Five s and d bosons between the U(5), O(6) and SU(3) limits: the lowest L = 2 level

In the interacting boson model of a nucleus, five bosons occupy one s and five d states. With n_d the number of d bosons, d̃_m = (−1)^m d_(−m) and T_k = [d† × d̃] coupled to rank k,
H = 4 n_d − Q·Q, Q = d†s + s†d̃ − 0.8 (√7/2) T₂,
in units of the quadrupole strength. Bound E, the lowest energy with angular momentum L = 2.

After allowing for any numerical error, bounds are rounded outwards (lower ones down, upper ones up), and gaps come from the printed numbers. In the pair matrices, diagonal elements are rounded down, and the others away from zero.

Q = 0.2 Q′ + 0.8 Q″ mixes generators of O(6) and SU(3), so Q·Q = 0.2 Q′·Q′ + 0.8 Q″·Q″ − 0.28 T₂·T₂. In the labels σ of O(6) and τ of O(5), Q′·Q′ = σ(σ + 4) − τ(τ + 3), while Q″·Q″ = C/2 − 3L(L + 1)/8 with the SU(3) Casimir C = λ² + μ² + λμ + 3λ + 3μ, and T₂·T₂ = [4n_d(n_d + 5) − 4τ(τ + 3) + L(L + 1)]/14. So at L = 2, H = f − 0.2 σ(σ + 4) − 0.4 C, with f = 4.4 n_d + 0.08 n_d² + 0.12 τ(τ + 3) + 1.92, and E is at least the sum of the parts' minima. This L allows τ = 1, 2, 4, 5 with n_d = τ, τ + 2, …, and f is least at n_d = 1, τ = 1. With σ ≤ 5 and C ≤ 10·13 (at λ = 10, μ = 0), E ≥ 6.88 − 9 − 52 ≥ −54.12. The first two parts both conserve τ, and together are tridiagonal in n_d, since σ(σ + 4) = 5·9 − P†P with P = d̃·d̃ − s². At τ = 1 the diagonal is (0.28, 10.52, 24.6) and the off-diagonal −0.2·(√168, √72), with no eigenvalue below −0.35. Next, τ = 2 has none below 4.09, τ = 4 none below 15.16 and τ = 5 none below 21.72. So E ≥ −0.35 − 52 ≥ −52.35.

H is also a sum over 10 pairs, once one-body terms are shared among 4 partners. On the pair states (s², d²) of spin 0, (sd, d²) of spin 2 and d² of spin 4, the pair Hamiltonian, rounded so that its lowest eigenvalues can only fall, is [−2.5, −4.4722; −4.4722, −1.3], [−2.78, 2.9934; 2.9934, 1.42] and 0.3, with lowest eigenvalues ≥ −6.4123, −4.3366 and 0.3. So E ≥ 10·(−6.4123) ≥ −64.13. Fixing ⟨L·L⟩ = 6 gives −47.05. That optimum is no state, since its unrounded moments give ⟨|d†s − s†d̃|²⟩ ≈ −13 and ⟨T₃·T₃⟩ ≈ −2.1.

Squares of one-body operators can't be negative, so they can be subtracted from H first, as can any multiple of L·L − 6, which vanishes in this sector. The best choice, rounded, is O₁†·O₁ + 0.464 (L·L − 6), with O₁ = −0.19 d†s + 0.34 s†d̃ + 0.04 (√7/2) T₂. The pair matrices become [−2.3119, −4.1833; −4.1833, 3.0896], [−3.4241, 2.9822; 2.9822, 3.0324] and −4.5864, with lowest eigenvalues ≥ −4.5906, −4.5908 and −4.5864. So E ≥ 10·(−4.5908) ≥ −45.91. Unrounded, the bound is −45.90. Reoptimized, it falls to −46.30 without the squares of rank 2, while any other one kind can be left out to these digits.

The lowest L = 2 states of the three symmetry limits, and diagonalization (25 states), give upper bounds. The relaxations' moments are uncertified.
source | bound on E | ⟨n_d⟩ | ⟨n_d²⟩ | ⟨Q·Q⟩
U(5) vibrator | ≤ −26.11 | 1.00 | 1.00 | 30.12
O(6) γ-soft rotor | ≤ −37.06 | 2.00 | 5.20 | 45.06
SU(3) rotor | ≤ −43.15 | 3.07 | 10.69 | 55.45
diagonalization | ≤ −45.25 | 2.41 | 7.11 | 54.91
with squares (30 ms) | ≥ −45.90 | 2.23 | 7.93 | 54.83
pairs and L·L (20 ms) | ≥ −47.05 | 1.98 | 9.90 | 54.96
So −45.90 ≤ E ≤ −45.25, with the lower bound from the unrounded squares, which aren't printed. Relative to the quadrupole energy 54.91, the gaps are 16% for the separate Casimirs, 13% for the tridiagonal bound, 3.3% for pairs with ⟨L·L⟩ fixed and 1.2% with squares. Those last two fix only the mean of L·L, and mixing 3/55 of the true L = 10 level into the L = 0 one meets that at the energy (3/55)·3.00 + (52/55)·(−48.30) ≈ −45.50, which no positivity condition could exclude.

Two lower bounds and the upper bound, for even L up to 8:
L | tridiagonal | with squares | E ≤
0 | −57.90 | −48.69 | −48.30
2 | −52.35 | −45.90 | −45.25
4 | −43.43 | −39.40 | −38.40
6 | −31.21 | −29.17 | −27.98
8 | −15.72 | −15.18 | −14.14
E(2) − E(0) lies between 2.40 and 3.44, and the ratio [E(4) − E(0)]/[E(2) − E(0)] between 2.70 and 4.13, which excludes a harmonic vibrator's 2.